Is there a complete gap above band 1 of a rectangular lattice with plane group p2mm?

An atom in the infinite continuum has H = −∇² + V with

V = −3 cos y − 2 cos x cos y.

The coordinates are the phases bᵢ·r of the cell's reciprocal basis, so ∇² = ∂x² + 1.5∂y², with energies in units of ħ²b₁²/2m. Reciprocal vectors G = (h, j) have integer entries, and |G|² = h² + 1.5j². Bound Δ = min E₂(k) − max E₁(k), over the whole Brillouin zone of the primitive cell.

Bounds are rounded outwards (lower ones down, upper ones up), and squared distances are rounded up. Percentages and bounds on Δ come from the printed numbers, unless marked “before rounding” or “by slope”.

Term by term, V ≥ v = −(3×1 + 2×1) = −5. Treated as separate oscillators (uncertified), the wells give Δ ≈ 2.0.

well at (in units of π) | per primitive cell | V | curvatures κ | quanta √(2κ) | lowest level
(0, 0) | 1 | −5.00 | 2.00, 7.50 | 2.00, 3.87 | −2.07

Symmetry and time reversal leave 1/4 of the zone, a quadrilateral with corners Γ = (0, 0), X = (1/2, 0), Y = (0, 1/2) and S = (1/2, 1/2), where |k|² ≤ 5/8. Plane waves up to a cutoff give upper bounds. On the rest H(k) ≥ d(G) = (|G| − |k|max)² − 5. If every d exceeds −0.7, subtracting Σ V|G⟩⟨G|V/(d + 0.7) over them (Schur) gives a lower matrix, whose levels below −0.7 are lower bounds at every k. Where a coarse search puts the edges, the two matrices give:

G² up to | waves | least d | E₁ at S | E₂ at X
4 | 11 | (√5.5 − 0.791)² − 5 ≈ −2.6 | ≤ −1.88, no lower bound | ≤ −0.76, no lower bound
9 | 23 | (√10 − 0.791)² − 5 ≈ 0.6 | [−2.60, −2.28] | [−1.29, −0.96]
17.5 | 51 | (√22 − 0.791)² − 5 ≈ 10.2 | [−2.3346, −2.3334] | [−0.99986, −0.99958]
38.5 | 103 | (√40 − 0.791)² − 5 ≈ 25.6 | [−2.33418, −2.33417] | [−0.99974, −0.99973]

With 103 waves, the symmetry points and corners show that Δ ≤ −0.99 + 2.34 = 1.35:

k | levels for V = 0 | E₁ | E₂
Γ | 0, 1 (×2) | [−2.35, −2.34] | [−0.80, −0.79]
X | 1/4 (×2) | [−2.34, −2.33] | [−1.00, −0.99]
Y | 3/8 (×2) | [−2.35, −2.34] | [−0.80, −0.79]
S | 5/8 (×4) | [−2.34, −2.33] | [−0.99, −0.98]

In between, use that H(k) − |k|² is affine in k. Cut the domain into six cells and freeze the lowest state of each centre. Its energy is at least E₁ and convex in k, so the corners prove E₁ ≤ −2.25:

corners | top Ritz value there
Γ, (0, 1/4), (1/4, 1/4) | −2.30, −2.33, −2.30
Γ, X, (1/4, 1/4) | −2.27, −2.26, −2.30
(0, 1/4), Y, (1/4, 1/4) | −2.33, −2.29, −2.30
(1/4, 1/4), Y, S | −2.29, −2.27, −2.25
(1/4, 1/4), X, (1/2, 1/4) | −2.30, −2.28, −2.31
(1/4, 1/4), (1/2, 1/4), S | −2.30, −2.31, −2.28

For E₂, cut the domain afresh, and in each cell add to the lower matrix a large multiple of the projector on the centre's lowest state. That has rank one, so the least eigenvalue μ is still at most E₂. For any point c, μ − |k − c|² is concave in k, so its least value at the corners bounds the whole cell. With rounded entries this gives E₂ ≥ −1.06:

corners | μ there | c | squared distance to c | least difference
Γ, Y, (1/4, 1/4) | −0.81, −0.80, −0.94 | (0.21, 0.24) | 0.14, 0.15, 0.01 | −0.95
Γ, (1/4, 0), (1/4, 1/4) | −0.83, −0.93, −0.92 | (0.25, 0.11) | 0.09, 0.02, 0.03 | −0.95
(1/4, 0), X, (1/4, 1/4) | −0.93, −1.03, −0.92 | (0.46, 0.04) | 0.05, 0.01, 0.12 | −1.04
(1/4, 1/4), Y, S | −0.92, −0.85, −1.05 | (0.45, 0.5) | 0.14, 0.21, 0.01 | −1.06
(1/4, 1/4), X, (1/2, 1/4) | −0.95, −1.01, −1.01 | (0.5, 0.12) | 0.09, 0.03, 0.03 | −1.04
(1/4, 1/4), (1/2, 1/4), S | −0.95, −1.01, −1.00 | (0.5, 0.36) | 0.09, 0.02, 0.03 | −1.04

Conversely, E₁ ≥ −2.3341727 at S and E₂ ≤ −0.9997330 at X, so Δ ≤ 1.3344397. The slack is the distance to that, as a share of its size. Now bisect the worst cell repeatedly, each half keeping its parent's bound if that is better. Here the corner values and distances aren't rounded. For comparison, the last column uses only that √(E + 5) has slope at most 1 in k, with at least as many cells.

cells | max E₁ ≤ | min E₂ ≥ | Δ ≥ | slack | time | Δ ≥, by slope
2 + 2 | −2.13 | −1.15 | 0.98 | 27% | 18 ms | −1.84
6 + 6 | −2.25 | −1.06 | 1.19 | 11% | 73 ms | −0.55
24 + 24 | −2.316 | −1.003 | 1.313 | 1.6% | 0.3 s | 0.38
100 + 100 | −2.3327 | −0.9998 | 1.3329 | 0.12% | 1.3 s | 0.89
400 + 100 | −2.3341707 | −0.9997333 | 1.3344374 | 0.00017% | 2.6 s | 1.13

So 1.3344374 ≤ Δ ≤ 1.3344397, and the gap is complete. Before rounding, the cutoff's uncertainty in the two levels behind the upper bound makes up 50% of this interval. Discarding the cells whose bounds rule them out puts the minimum within 0.0075 of X, up to symmetry. The oscillator estimate is about 1.5 times the gap.

The same proof at other depths gives:

V scaled by | max E₁ | min E₂ | Δ
0.25 | [0.04, 0.05] | [0.15, 0.16] | [0.10, 0.12]
0.5 | [−0.68, −0.66] | [−0.10, −0.09] | [0.56, 0.59]
0.75 | [−1.48, −1.47] | [−0.49, −0.48] | [0.98, 1.00]
1 | [−2.3341727, −2.3341707] | [−0.9997333, −0.9997330] | [1.3344374, 1.3344397]